Two qubits, and one mode with transverse coupling

With Pauli matrices X, Y, Z and an untruncated oscillator a, in units of a's quantum,
H = 0.25(Z₁ + Z₂) + a†a + 0.4(X₁ + X₂)(a + a†).
Bound the ground energy E from below, by sums of squares and by constraints on the ground state's moments.

Bounds are rounded outwards (lower ones down, upper ones up). Gaps and percentages come from the printed numbers, unless stated otherwise.

H is real and commutes with Z₁Z₂(−1)^(a†a) and the relabelling (2 → 1, 1 → 2). A Ritz state with up to 10 quanta gives E ≤ −0.82494423, which is S ≈ 0.325 below the uncoupled level at −0.500. Dropping the square A†A with A = 0.4(X₁ + X₂) + a leaves −0.32 + 0.25(Z₁ + Z₂) − 0.32X₁X₂, so E ≥ −0.9137, a gap of 0.27 S.

Any other squares A†A may be dropped too, if what remains acts on the qubits alone. Letting A combine a, a† and qubit operators of the same symmetry gives −0.8369, closing 87% of that gap. Further terms in A, the best pair first, with the runners-up in brackets:
X₁X₂a and X₁X₂a†: −0.8262, 99% closed (in their place, the pair with Z₁Z₂a would reach about −0.8301 and that with Y₁Y₂a −0.8311).
Y₁Y₂a and Y₁Y₂a†: −0.82532, 99.6% closed (in their place, the pair with Z₁Z₂a would reach about −0.82532 and that with (Z₁a + Z₂a) −0.82620).

Pruned and rounded, such a certificate is H = R + Σ Qᵢⱼvᵢ†vⱼ, with Q positive semidefinite and given by its lower triangle:
v = (X₁ + X₂, i(Y₁ + Y₂), X₁Z₂ + Z₁X₂, a, a†),
Q = [0.183; −0.072, 0.061; 0.021, −0.032, 0.021; 0.355, −0.048, −0.028, 0.959; 0.045, −0.048, 0.028, 0, 0.041].
Expanding reproduces H's terms with oscillators, here up to adjoints and relabelling:
X₁a: 0.355 + 0.045 = 0.4
a†a: 0.959 + 0.041 = 1
iY₁a: 0.048 − 0.048 = 0
X₁Z₂a: −0.028 + 0.028 = 0
What remains is R = −0.571 + 0.064(Z₁ + Z₂) − 0.238X₁X₂ − 0.164Y₁Y₂ − 0.128Z₁Z₂, whose lowest eigenvalue gives E ≥ −0.847. This short version closes 75% of the first gap.

Allowing every A that is linear in the oscillator is the same as minimizing ⟨H⟩ over moments of degree 2 with all ⟨A†A⟩ ≥ 0, and gives −0.82508. An eigenstate also has ⟨[H, O]⟩ = 0, which that optimum violates. For example, with shares from unrounded bounds:
[H, X₁a] = −0.4 − 0.4X₁X₂ − X₁a + 0.5iY₁a has the mean 8.0e-4. Imposed alone, it closes under 1% of what is left.
[H, X₁X₂a²] = −0.8(X₁a + X₂a) − 2X₁X₂a² + 0.5i(X₁Y₂a² + Y₁X₂a²) has the mean −0.0013. Imposed alone, it closes under 1% of what is left.
[H, iY₁Z₂a] = 0.4(Y₁Y₂ − Z₁Z₂) + 0.5X₁Z₂a − iY₁Z₂a + 0.8(Y₁Y₂a² + Y₁Y₂a†a − Z₁Z₂a² − Z₁Z₂a†a) has the mean 8.1e-4. Imposed alone, it closes under 1% of what is left.
A ground state has ⟨O†[H, O]⟩ ≥ 0 as well, since O cannot lower its energy. One case limits the fourth moment:
O = a²: ⟨0.8(X₁a†²a + X₂a†²a) + 2a†²a²⟩ ≤ 0.

In the table O runs over the products whose commutator fits the degree, and ⟨Oᵢ†[H, Oⱼ]⟩ is a positive matrix.
constraints | moments | lower bound | gap/S | time
degree 2: squares | 19 | −0.82508 | 4.2e-4 | 9 ms
and [H, O] | 19 | −0.82505 | 3.3e-4 | 10 ms
and O†[H, O] | 19 | −0.82505 | 3.3e-4 | 30 ms
degree 4: squares alone | 44 | −0.82508 | 4.2e-4 | 20 ms
and O†[H, O] for O = a² | 44 | −0.8249491 | 1.5e-5 | 20 ms
and [H, O] | 44 | −0.8249471 | 8.8e-6 | 20 ms
and O†[H, O] | 44 | −0.82494431* | 2.5e-7 | 80 ms
*Proved, but the solver was too inaccurate to tell whether these constraints give more.
Squares of degree 4 alone gain nothing, as their quartic terms cannot cancel. The solver's residuals are bounded with the ground state's ‖aᵏψ‖ ≤ 0.8ᵏ, which follows from taking those powers for O. Maximizing ⟨H⟩ under the last row's constraints gives E ≤ −0.8249441 with no trial state.

With ⟨H⟩ held below the Ritz bound, the sixth row encloses these moments of the equal mixture of ground states:
moment | first row's optimum (uncertified) | proved
⟨Z₁⟩ | −0.646 | [−0.6464, −0.6463]
⟨X₁a⟩ | −0.557 | [−0.5562, −0.5561]
⟨a²⟩ | 0.445 | [0.4449, 0.4450]
⟨a†a⟩ | 0.389 | [0.3880, 0.3881]